Combining N-representability conditions on a budget: 6 electrons in 6 orbitals of dioxirane with its C–H4 and C–H5 bonds stretched to 2.15 Å

Dioxirane (CH₂O₂, SMILES C1OO1, with its heavy atoms numbered from the left), with its C–H4 and C–H5 bonds stretched from 1.09 to 2.15 Å. Bond lengths in Å: C–O3 1.36. We keep 6 electrons in 6 localized RHF/cc-pVDZ orbitals, and freeze the other 18. Filled in the mean field: 1 = σ(C–O3), 2 = sp(C), 3 = σ(H4–C–H5). Empty: 4 = p(C), 5 = σ*(H4–C–H5), 6 = σ*(C–O3).

H = Σ h_pq E_pq + ½ Σ (pq|rs)(E_pq E_rs − δ_qr E_ps), where E_pq = a_p†a_q + b_p†b_q, and a and b annihilate up and down electrons. Our bounds are for this finite model, defined by these rounded integrals, with h_pq = h_qp, (pq|rs) = (qp|rs) = (rs|pq) and all others zero. Repulsion integrals under 10 were replaced by their mean field. All energies are in millihartree.
h11 = −3010, h22 = −2480, h33 = −1811, h44 = −2111, h55 = −1725, h66 = −2084, h12 = −151, h15 = −30, h16 = −132, h25 = 355, h26 = −76, h34 = 357, h56 = 40
(11|11) = 811, (11|22) = 369, (11|33) = 254, (11|44) = 421, (11|55) = 251, (11|66) = 670, (22|22) = 527, (22|33) = 334, (22|44) = 454, (22|55) = 350, (22|66) = 438, (33|33) = 336, (33|44) = 329, (33|55) = 350, (33|66) = 276, (44|44) = 484, (44|55) = 333, (44|66) = 463, (55|55) = 383, (55|66) = 279, (66|66) = 643
(12|12) = 14, (14|14) = 14, (16|16) = 169, (23|23) = 69, (24|24) = 58, (25|25) = 84, (26|26) = 44, (34|34) = 81, (35|35) = 139, (45|45) = 76, (46|46) = 27, (56|56) = 15
(11|12) = 31, (11|15) = 40, (11|16) = −97, (11|25) = −82, (11|26) = 60, (11|34) = −100, (11|56) = −46, (22|16) = 88, (22|25) = −120, (22|26) = −28, (22|34) = −91, (22|56) = 19, (33|15) = −11, (33|16) = 37, (44|12) = 15, (44|16) = 73, (44|25) = −87, (44|34) = −97, (55|15) = −12, (55|16) = 37, (55|26) = −12, (55|34) = 25, (55|56) = 13, (66|12) = 24, (66|15) = 27, (66|16) = −12, (66|25) = −111, (66|26) = 30, (66|34) = −117, (66|56) = −23
(12|16) = 16, (12|26) = 21, (12|34) = −10, (12|56) = −10, (13|35) = −12, (14|23) = −13, (14|24) = 12, (14|45) = −12, (14|46) = 16, (15|16) = −24, (16|25) = −34, (16|34) = −30, (16|56) = 18, (23|24) = −27, (23|35) = 71, (23|45) = 66, (23|46) = −11, (24|35) = 27, (24|45) = −14, (24|46) = 18, (25|26) = 12, (25|34) = 70, (26|56) = −24, (35|45) = 87, (36|46) = −12

What is the best lower bound on the energy E of the lowest singlet that we can find, if the conditions that we add to P, Q and G may cost 2000 in all? The variational 2-RDM (two-electron reduced density matrix) lower bound, or bootstrap, is a semidefinite program. Its unknowns are the one- and two-body moments (expectation values), and it minimizes ⟨H⟩ under conditions that the true state meets. The moments that it finds, the minimizer, need not be those of any state. They can be taken real, and averaged over spin rotations and the changes of orbitals' signs that leave H unchanged. We start with the sum rules ⟨N⟩ = 6, ⟨E_pq N⟩ = 6⟨E_pq⟩ and ⟨S²⟩ = 0, and with ⟨O†O⟩ ≥ 0 for every O that removes two electrons (the P condition), adds two (Q) or moves one (G).

For orbital 1, say, α1 = a1†a1, β1 = b1†b1, α1′ = 1 − α1, n1 = E11, m1 = 2 − n1, S1 is its spin, and z1, s1 and d1 project on zero, single and double occupation. A configuration lists the number of electrons in each orbital. The upper bound comes from a truncated configuration-interaction (CI) trial state, here multireference CISD (up to two electrons moved from 222000 or 220020), at −9398.167. Its main configurations, with their weights rounded down, are 222000 74.2%, 220020 17.9%, 211110 5.1%, 202200 0.57%, 022002 0.50%, 200220 0.33%. We build several such states with the help of full CI, which is affordable here, and pick one with a small error. Full CI also guides the search, by showing how much is left to gain. Numbers are computed in floating point unless they are called proved. Proved bounds are rounded outwards. Unproved energies and gains can be off by 1 in their last digit, as we round them so that they add up. Working uses the printed numbers, an expectation value given without working uses the unrounded moments, and a 0 may be a small number rounded.

P, Q and G give −9410.427, which leaves a gap of 12.260. We show a few of the moments, rounded, in units of 10⁻⁴. We mostly pick ones that differ a lot from the trial state's, or that a test below depends on.
moment | meaning | trial state | minimizer
d4 | p(C) doubly occupied | 114 | 224
z2 | sp(C) empty | 118 | 229
m1m2 | holes in σ(C–O3) times holes in sp(C) | 8 | 357
m1n4 | holes in σ(C–O3) times electrons in p(C) | 15 | 305
m2n6 | holes in sp(C) times electrons in σ*(C–O3) | 40 | 364
S2·S3 | spin correlation of sp(C) and σ(H4–C–H5) | −272 | −294
E61² | a pair from σ(C–O3) to σ*(C–O3) | −1523 | −1905
Against the trial state, the minimizer changes the terms of H that move no electrons by +14.08. Among the others, it saves most on moving a pair from σ(C–O3) to σ*(C–O3) (−6.46), then a pair from sp(C) to σ*(H4–C–H5) (−5.43), then a pair from σ(H4–C–H5) to p(C) (−5.10).
With K = n4 + n5 + n6 electrons excited, ⟨K(K − 1)⟩/⟨K⟩ would be 1 for double excitations alone. It is 1.07 in the trial state and 1.35 in the minimizer, whose excitations come in larger bunches.

Erdahl's T1 condition is ⟨O†O + OO†⟩ ≥ 0 for any sum O of products of three annihilators. The three-body terms cancel. T2 is like T1, but for products of a creator followed by two annihilators. The negative eigenvalues of the whole T1 matrix, over spin orbitals, add up to −3422 in those units, with most weight on products of the orbitals 146 (11%), 235 (9%), 234 (6%) and 246 (5%). Those of T2 add up to −15586, led by 5†24 (4%), 4†35 (3%), 3†24 (3%) and 2†16 (3%).

To find the numbered tests, we scan thousands of simple inequalities at the minimizer, and pick a few that it breaks, favouring short ones with a large estimated gain.

(1) The spin of sp(C) can't pair fully with σ(H4–C–H5) and σ*(H4–C–H5) at once. They have spin j ≤ 1, and its product with a spin ½ is at least −(j + 1)/2. So S2·(S3 + S5) ≥ −s2.
⟨s2 + S2·S3 + S2·S5⟩ = 497 + (−294) + (−247) = −44, which is impossible. The trial state gives 10.1.

(2) The spin of p(C) can couple to sp(C) only while that holds one electron, and S2·S4 is −¾ in a singlet and ¼ in a triplet. So S2·S4 ≤ ¼ s2.
⟨¼ s2 − S2·S4⟩ = ¼(497) − 155 ≈ −31, which is impossible. The trial state gives 5.5.

(3) The spin of sp(C) can couple to p(C) only while that holds one electron. So S2·S4 ≤ ¼ s4.
⟨¼ s4 − S2·S4⟩ = ¼(521) − 155 = −24.75, which is impossible. The trial state gives 10.6.

(4) X = β4 + α6 − α1′ takes integer values, so X(X − 1) ≥ 0.
⟨½X(X − 1)⟩ = ⟨α1′ − α1′β4 − α1′α6 + β4α6⟩ = 124 − 76 − 119 + 48 = −23, which is impossible. The trial state gives 3.4.

Braces limit O to some orbitals. Three sets in braces give the orbitals for each of O's three factors. Doublet or quartet limits O to that spin. We can ask that a few orbitals have a positive reduced density matrix, with only the electron numbers and spins that the other orbitals can complete. Its higher moments are new unknowns, shared with any other condition on those orbitals.
A condition's cost is its number of Lagrange multipliers: one for an equation or inequality, and r(r + 1)/2 for each spin block with r rows, which makes 2034 for P, Q and G. Its least eigenvalue is that of its matrix at the current minimizer, in the moments' units, with a row for each distinct product of operators. Its gain is the rise in the bound when we add it and solve again. A density matrix has a row for each allowed state. Higher moments are chosen to make the least eigenvalue as large as possible, even where kept conditions share them.
These are the candidates, each tried on its own. Some come from the tests. The others are of types drawn at random, with any orbitals picked from many choices for a large estimated gain, at this minimizer or at the one with another candidate added.
condition | cost | least eigenvalue | gain
(a) (4) alone | 1 | – | 0.171
(b) (1) for every choice of orbitals | 60 | – | 0.263
(c) density matrix of {3,4,5} | 105 | −6.4 | 0.770
(d) T1 on {1,2,4,6} | 220 | −54 | 1.741
(e) T2 on {3,4,5} | 423 | −63 | 0.587
(f) doublet T1 on {4,5,6}{1,2,3,5}{1,2,3,5} | 990 | −83 | 3.676
(g) T2 on {1,3,4,5}†{2,3}{2,4,5} | 1200 | −84 | 1.179
(h) quartet T2 on {1,2,3,4,6}†{1,4,5,6}{2,4,5,6} | 1275 | −70 | 4.111

Do the gains add? We try some pairs.
conditions | cost | sum of their gains | gain together
(a) and (b) | 61 | 0.434 | 0.399
(a) and (f) | 991 | 3.847 | 3.925
(b) and (c) | 165 | 1.033 | 0.883
(b) and (g) | 1260 | 1.442 | 1.273
(c) and (d) | 325 | 2.511 | 2.366
(c) and (e) | 528 | 1.357 | 0.770
(c) and (f) | 1095 | 4.446 | 3.810
(d) and (f) | 1210 | 5.417 | 4.707
(d) and (g) | 1420 | 2.920 | 3.070
(d) and (h) | 1495 | 5.852 | 4.776
(e) and (h) | 1698 | 4.698 | 4.229
(f) and (g) | 2190 | 4.855 | 3.884
Of these pairs, (d) and (h) overlap most, by 1.076. (d) and (g) help each other most, by 0.150.

These are all the combinations that fit the budget and leave no room for another candidate.
conditions | cost | sum of their gains | gain together
(a), (b), (c), (d), (e) and (f) | 1799 | 7.208 | 4.890
(a), (b), (c), (d) and (g) | 1586 | 4.124 | 3.094
(a), (b), (c), (d) and (h) | 1661 | 7.056 | 5.008
(a), (b), (c), (e) and (g) | 1789 | 2.970 | 1.435
(a), (b), (c), (e) and (h) | 1864 | 5.902 | 4.471
(a), (b), (d), (e) and (g) | 1904 | 3.941 | 3.084
(a), (b), (d), (e) and (h) | 1979 | 6.873 | 4.915
(a), (c), (d), (e) and (g) | 1949 | 4.448 | 3.094
We keep (a), (b), (c), (d) and (h). Adding up the separate gains would have chosen (a), (b), (c), (d), (e) and (f), and lost 0.118.

The gap is now 7.252. What is still wrong with the minimizer?
moment | meaning | trial state | minimizer
m1n4 | holes in σ(C–O3) times electrons in p(C) | 15 | 265
m1n6 | holes in σ(C–O3) times electrons in σ*(C–O3) | 270 | 392
m3n6 | holes in σ(H4–C–H5) times electrons in σ*(C–O3) | 76 | 215
n4n6 | electrons in p(C) times electrons in σ*(C–O3) | 4 | 237
E61² | a pair from σ(C–O3) to σ*(C–O3) | −1523 | −1776
Against the trial state, the minimizer changes the terms of H that move no electrons by +12.70. Among the others, it saves most on moving a pair from σ(C–O3) to σ*(C–O3) (−4.28), then a pair from sp(C) to σ*(H4–C–H5) (−3.13), then a pair from σ(H4–C–H5) to p(C) (−2.01).
⟨K(K − 1)⟩/⟨K⟩ is 1.27, against 1.07 in the trial state.

The negative eigenvalues of T1 add up to −1322, led by 136 (8%), 245 (7%), 256 (6%) and 235 (6%). Those of T2 add up to −5392, led by 5†16 (3%), 3†25 (3%), 3†24 (3%) and 3†16 (2%).

(5) This tests the amplitude for moving two electrons from sp(C) and p(C) to σ(H4–C–H5) and σ*(H4–C–H5) with the T1 operators u = a1a3a6, v = a2a4a6 and w = a3a5a6, writing (u,v) for ⟨u†v + vu†⟩.
(u,u) = ⟨α1α3α6 + α1′α3′α6′⟩ = ⟨α6 + α1′α3′ − α1′α6 − α3′α6⟩ = 118 + 45 − 102 − 61 = 0
(v,v) = ⟨α2α4α6 + α2′α4′α6′⟩ = ⟨α2′ − α2′α4 − α2′α6 + α4α6⟩ = 451 − 226 − 67 + 60 = 218
(w,w) = ⟨α3α5α6 + α3′α5′α6′⟩ = ⟨α3′ − α3′α5 − α3′α6 + α5α6⟩ = 2142 − 1915 − 61 + 53 = 219
(u,v) = ⟨a2†a4†a3a1⟩ = 21
(u,w) = ⟨a5†a1α3′ − a5†a1α6⟩ = 15 − (−8) = 23
(v,w) = ⟨a3†a5†a4a2⟩ = −137
For O = 5u − v − w, (O,O) = 25(0) + 218 + 219 − 10(21) − 10(23) + 2(−137) = −277, which is impossible. The trial state gives 230.

T2′ extends T2 by letting each of its two squares add its own single annihilators, on any of the same orbitals, to O.
Leaving out each addition in turn would lose 0.000, 0.006, 0.232, 0.537 and 2.640. So (4) could now be dropped. For comparison, P, Q and G would leave 3.773 with all of T1 at a cost of 2695, or 2.327 with all of T2′ at a cost of 30201.

For the conditions that we kept, the Lagrange multipliers write H as a constant plus terms with nonnegative expectation values (a sum-of-squares certificate, too long to print). Rounding them and the trial state, checking in exact arithmetic and rounding the result outwards proves −9405.419 ≤ E ≤ −9398.166.
Evaluating the certificate in the trial state shows where the remaining gap is, rounded so as to add up: 0.980 in P, 1.108 in Q, 3.232 in G, 0.035 in (1) for every choice of orbitals, 0.160 in the density matrix of {3,4,5}, 0.321 in T1 on {1,2,4,6} and 1.416 in quartet T2 on {1,2,3,4,6}†{1,4,5,6}{2,4,5,6}. The other condition has under 0.001. Full CI gives −9400.260, so 2.093 of the gap is the trial state's own error.